Moment hierarchy for the spin-1/2 XXZ model in a field on a modulated body-centred cubic lattice, J = (1, 0.8, −0.8), Δ = −0.25, h = 2.5

Spins 1/2 with Pauli matrices X, Y, Z sit on an infinite body-centred cubic lattice with a periodic pattern of couplings. Its 3D cell has four sites (A1 to A4), and A4(0,0,−1) is A4 shifted by (0,0,−1) cells. Each cell's 16 bonds form three symmetry classes:
class 1, J₁ = 1: A1–A2, A1–A3, A2–A4, A3–A4(0,0,−1) (making chains)
class 2, J₂ = 0.8: A1–A2(1,0,0), A1–A2(0,−1,0), A1–A3(−1,0,0), A1–A3(0,−1,0), A2–A4(−1,0,0), A2–A4(0,−1,0), A3–A4(1,0,−1), A3–A4(0,−1,−1) (making separate nets)
class 3, J₃ = −0.8: A1–A2(1,−1,0), A1–A3(−1,−1,0), A2–A4(−1,−1,0), A3–A4(1,−1,−1) (making chains)
H = Σ J (XᵢXⱼ + YᵢYⱼ + Δ ZᵢZⱼ) − h Σ Zᵢ counts each bond once, with Δ = −0.25 and h = 2.5. Bound the ground-state energy per site, e.

Bounds and proved ranges are rounded outwards (lower ends down, upper ends up), and a tiny safety margin can shift even round values. Gaps and percentages come from the printed numbers.

Let t₁, t₂, t₃ be the means of ⟨XX + YY⟩ over each class, z₁, z₂, z₃ those of ⟨ZZ⟩ over each class and m that of ⟨Z⟩ over the sites. Then e = t₁ + 1.6 t₂ − 0.8 t₃ − 0.25 z₁ − 0.4 z₂ + 0.2 z₃ − 2.5 m. Averaged over spin rotations about z, a bond has ⟨XX⟩ = ⟨YY⟩ = t/2. Let each bond take the field (25/68)|J| from each end. One bond splits into blocks with ZZ = −1 and 1, with levels −1.75, 2.25, −67/68, 33/68 in class 1; −1.4, 1.8, −67/85, 33/85 in class 2; −1.8, 1.4, −33/85, 67/85 in class 3. Term by term, e ≥ −1.75 − 2 × 1.4 − 1.8 = −6.3500.

Any state bounds e from above. These repeat a unit along the given cell vectors, perhaps with commuting or disjoint gates on top, so that interval arithmetic can evaluate them on the infinite lattice.
optimized unit | repeated by | e ≤
four unentangled spins | (1,0,0) (0,1,0) (0,0,1) | −2.9574
four spins with 16 commuting gates exp(−iθSᶻSᶻ), one a bond, in local axes | (1,0,0) (0,1,0) (0,0,1) | −2.9608
one 16-site cluster | (2,2,0) (1,−1,0) (0,1,1) | −2.9590
one 16-site cluster joined by four 4-site gates | (2,−1,0) (1,0,1) (0,2,0) | −2.9601

The matrix ⟨P†Q⟩ over any list of operators is positive semidefinite in every state. A ground state averaged over symmetries keeps its energy, so entries can be equated under translations and 8 point operations, and many vanish or coincide by spin symmetries and time reversal. Optimizing over the remaining entries, or moments, is a semidefinite program, whose dual certificate is verified in interval arithmetic. The list is centred on A1, with 1 included, and reach is the sum of an operator's sites' distances from the centre, in bonds. For example, with A1, A2, A2(1,0,0), A2(1,−1,0) as sites 0 to 3, the matrix's real part includes
P \ Q | X₀ | X₁ | X₂ | iZ₀Y₂ | iZ₀Y₃
X₀ | 1 | (1/2)t₁ | (1/2)t₂ | (1/2)t₂ | (1/2)t₃
X₁ | (1/2)t₁ | 1 | ⟨X₁X₂⟩ | 0 | 0
X₂ | (1/2)t₂ | ⟨X₁X₂⟩ | 1 | −z₂ | 0
iZ₀Y₂ | (1/2)t₂ | 0 | −z₂ | 1 | ⟨Y₂Y₃⟩
iZ₀Y₃ | (1/2)t₃ | 0 | 0 | ⟨Y₂Y₃⟩ | 1

rung | operators added (how many) | moments | e ≥ | relative gap to −2.9608 | seconds
1 | X, Y, Z to reach 1 (27); H's own bond strings to reach 1 (24) | 69 | −3.1335 | 5.8% | <0.1
2 | X, Y, Z to reach 3 (273) | 817 | −3.1293 | 5.7% | 1
3 | other Pauli strings on bonds to reach 1 (48) | 1281 | −3.0728 | 3.8% | 3
4 | X, Y, Z to reach 4 (567) | 2629 | −3.0674 | 3.6% | 18

Starting from rung 3's −3.0728, each group of operators is either dropped or extended by one shell:
operators | e ≥ if dropped | next reach (how many) | moments | e ≥ if extended
X, Y, Z | −3.3241 | 4 (567) | 2629 | −3.0674
H's own bond strings | −3.0730 | not run | – | –
other Pauli strings on bonds | −3.1293 | not run | – | –
Dropping X, Y, Z costs most, 0.2513 or 224% of that rung's gap.

Rung 4 raises the −6.3500 found by hand to −3.0674, with a separate certificate that isn't printed. So −3.0674 ≤ e ≤ −2.9608, which is 0.0034 to 0.1100 below the unentangled state's −2.9574. Diagonalizing 16 sites with periods (2,0,0) (0,2,0) (0,0,1) gives an uncertified −3.0253. Minimizing and maximizing a mean under rung 3 and e ≤ −2.9608 bounds it too.
symmetry-averaged mean | rung 4, uncertified | best trial state | proved range
t₁ | −0.649 | −0.202 | −0.949 to 0.031
t₂ | −0.098 | −0.201 | −0.716 to 0.027
t₃ | 0.582 | −0.195 | not run
z₁ | 0.310 | 0.796 | not run
z₂ | 0.437 | 0.796 | not run
z₃ | 0.314 | 0.803 | not run
m | 0.643 | 0.894 | 0.445 to 0.971
XX on A1–A1(1,0,0) (2 steps) | 0.017 | not run | −0.216 to 0.354
XX on A1–A1(0,1,0) (2 steps) | 0.017 | not run | −0.220 to 0.359
XX on A1–A2(−1,0,0) (3 steps) | −0.026 | not run | −0.374 to 0.254
XX on A1–A2(0,0,−1) (3 steps) | −0.325 | not run | not run
XX on A1–A1(0,0,1) (4 steps) | 0.355 | not run | not run

At other values of h, rung 3 and a state with commuting gates, its repeating unit and angles chosen afresh for each row, give these bounds, beside some of the rung's uncertified means:
h | e ≥ | e ≤ | relative gap | m | XX on A1–A1(1,0,0)
1 | −2.3381 | −2.0858 | 12% | 0.28 | 0.04
1.5 | −2.5156 | −2.2835 | 10% | 0.43 | 0.04
2 | −2.7670 | −2.5710 | 7.6% | 0.57 | 0.03
3 | −3.4501 | −3.4499 | 0.0058% | 1.00 | 0.00
3.5 | −3.9501 | −3.9499 | 0.0051% | 1.00 | 0.00
4.5 | −4.9501 | −4.9499 | 0.0040% | 1.00 | 0.00